The Hartree–Fock weight in HAlCl⁺, from energy moments

HAlCl⁺ is linear, in the order H–Al–Cl along z. It has Al–H = 1.55 Å and Al–Cl = 2.02 Å. Ĥ is the Coulomb Hamiltonian of 10 electrons (20 more are frozen) in 9 orbitals: 7σ² 8σ² 9σ² 3π⁴ of Hartree–Fock (RHF) in cc-pVDZ, and the 4 virtual combinations closest to the STO-3G space. Its rounded integrals define a finite-basis problem, not the continuum one. Energies are in mEh, with totals counted from E(RHF) = −701.773 Eh. The Fock levels are 7σ −1324 (91% on Cl), 8σ −817 (43% on Cl), 9σ −741, 3π −703 (95% on Cl), 4π −81 (95% on Al), 10σ −70 (58% on Al) and 11σ 362 (64% on Al). Percentages are uncertified weights of orbitals on atoms and, below, of vectors in excitations i → a of the RHF determinant (only the largest are listed).

ψ is the lowest of 1436 ¹A₁ states (in C₂v), with energy E₀. Bound w = |⟨Φ|ψ⟩|², for the RHF determinant Φ, from its Lanczos coefficients a_k (diagonal) and b_k, which encode its energy moments, and a sharp floor under the second level. Bounds are rounded outwards. Widths are taken from the printed bounds; other table entries, intermediate steps and diagnostics use unrounded values.

As exceptions, (V/D)², the share of the variance and the share of the slack come from the printed numbers.

The second ¹A₁ level (89% 3π → 4π), rounded down, is β = 289. A verified Cholesky factorization of Ĥ − β plus a rank-one term proves that only ψ lies below it (this step needs the whole matrix, and is not timed below). So w is Φ's whole weight below 289. These are the heaviest excitations in ψ, each with the norm V and mean energy D of its part of ĤΦ, and the first-order weight (V/D)² (all uncertified):
excitation | coupling V | energy D | (V/D)² | weight in ψ
9σ² → 10σ² | 65 | 846 | 0.0059 | 0.0069
8σ 9σ → 10σ 11σ | 92 | 1540 | 0.0036 | 0.0061
8σ 3π → 4π 10σ | 60 | 1046 | 0.0033 | 0.0034
9σ 3π → 4π 10σ | 47 | 925 | 0.0026 | 0.0028
8σ² → 10σ² | 60 | 990 | 0.0037 | 0.0027

Their V² make up 52% of the variance, b₁² = 207.03². With a₁ = 0, Cantelli's inequality gives w ≥ 289²/(289² + 207.03²) ≈ 0.660. Next, a₂ = 1322.12, so the Ritz values are 661.06 ∓ √(661.06² + 207.03²) = −31.66 and 1353.78. As E₀ is below the first, averaging (Ĥ − 1353.78)² in Φ gives w ≤ (207.03² + 1353.78²)/1385.44² ≈ 0.978 (Gauss). For the other side, the pivots of the Lanczos matrix minus β start from d₁ = −289, with d₂ = 1322.12 − 289 + 207.03²/289 = 1181.4. Closing the chain with a* = β + b₂²/d₂ = 289 + 583.00²/1181.4 = 576.7 makes β an eigenvalue, with the levels −51.5, 289 and 1661.3 (Gauss–Radau) and the lowest eigenvector (1, −0.2487, 0.2308). No spectrum with these moments has less weight below β (Chebyshev–Markov–Stieltjes), so w ≥ 1/(1 + 0.2487² + 0.2308²) ≈ 0.896.

Repeating this for 10 steps (7 ms to find a_k and b_k), the lowest levels also enclose E₀ (Lehmann, Ritz). The last column uses the uncertified w = 0.96270:
k | a_k | b_k | d_k | a* | E₀ ≥ | E₀ ≤ | w ≥ | w ≤ | width/(1 − w)
1 | 0 | 207 | −289 | 141 | −148.4 | 0 | 0.660 | 1 | 9.1
2 | 1322 | 583 | 1181 | 577 | −51.5 | −31.6 | 0.896 | 0.978 | 2.2
3 | 2261 | 1110 | 1684 | 1020 | −40.3 | −35.4 | 0.944 | 0.970 | 0.70
4 | 3010 | 1716 | 1990 | 1769 | −38.2 | −36.3 | 0.955 | 0.967 | 0.32
5 | 3862 | 2074 | 2093 | 2344 | −37.60 | −36.76 | 0.9594 | 0.9653 | 0.16
6 | 4803 | 2447 | 2459 | 2724 | −37.37 | −36.96 | 0.9609 | 0.9643 | 0.091
7 | 5640 | 3039 | 2916 | 3456 | −37.28 | −37.06 | 0.9616 | 0.9636 | 0.054
8 | 6786 | 3536 | 3330 | 4043 | −37.24 | −37.11 | 0.9620 | 0.9633 | 0.035
9 | 8274 | 3581 | 4230 | 3320 | −37.205 | −37.141 | 0.96230 | 0.96298 | 0.018
10 | 7222 | 3103 | 3902 | 2756 | −37.186 | −37.154 | 0.96250 | 0.96286 | 0.0097

At k = 3, 72% of the slack is in the lower bound, whose spectrum puts 0.034 at 289. The true second level has no weight, and the heaviest excited levels have 0.0067 at 438 (55% 8σ → 10σ), 0.0033 at 915 (38% 8σ → 11σ) and 0.0046 at 984 (15% 9σ² 3π → 4π 10σ²), uncertified. Lowering β to 126 or 28 would leave w ≥ 0.890 or 0.643. Knowing E₀ = −37.17 would give Eckart's w ≥ 289/326.17 ≈ 0.886, and Gordon's w ≤ 1/(1 + (37.17/207.03)²) ≈ 0.969, and then [0.953, 0.966] at k = 2, [0.9604, 0.9638] at k = 3 and [0.9618, 0.9632] at k = 4.

Varying Al–Cl, with new orbitals each time:
Al–Cl | b₁ | a₂ | b₂ | β | w ≥ (Cantelli) | w at k = 2 | w later | heaviest excitation
1.80 Å | 211 | 1449 | 644 | 338 | 0.719 | [0.913, 0.980] | [0.9649, 0.9692] at k = 5 | 0.77% 9σ² → 10σ²
2.02 Å | 207 | 1322 | 583 | 289 | 0.660 | [0.896, 0.978] | [0.9609, 0.9643] at k = 6 | 0.69% 9σ² → 10σ²
2.40 Å | 201 | 1114 | 507 | 215 | 0.534 | [0.849, 0.971] | [0.9445, 0.9489] at k = 7 | 1.5% 9σ² → 10σ²
2.70 Å | 200 | 986 | 497 | 161 | 0.394 | [0.768, 0.964] | [0.9163, 0.9201] at k = 9 | 4.0% 9σ² → 10σ²
3.20 Å | 205 | 838 | 537 | 107 | 0.214 | [0.574, 0.950] | [0.8204, 0.8247] at k = 10 | 13% 9σ² → 10σ²

So w falls at each step from 1.80 Å to 3.20 Å.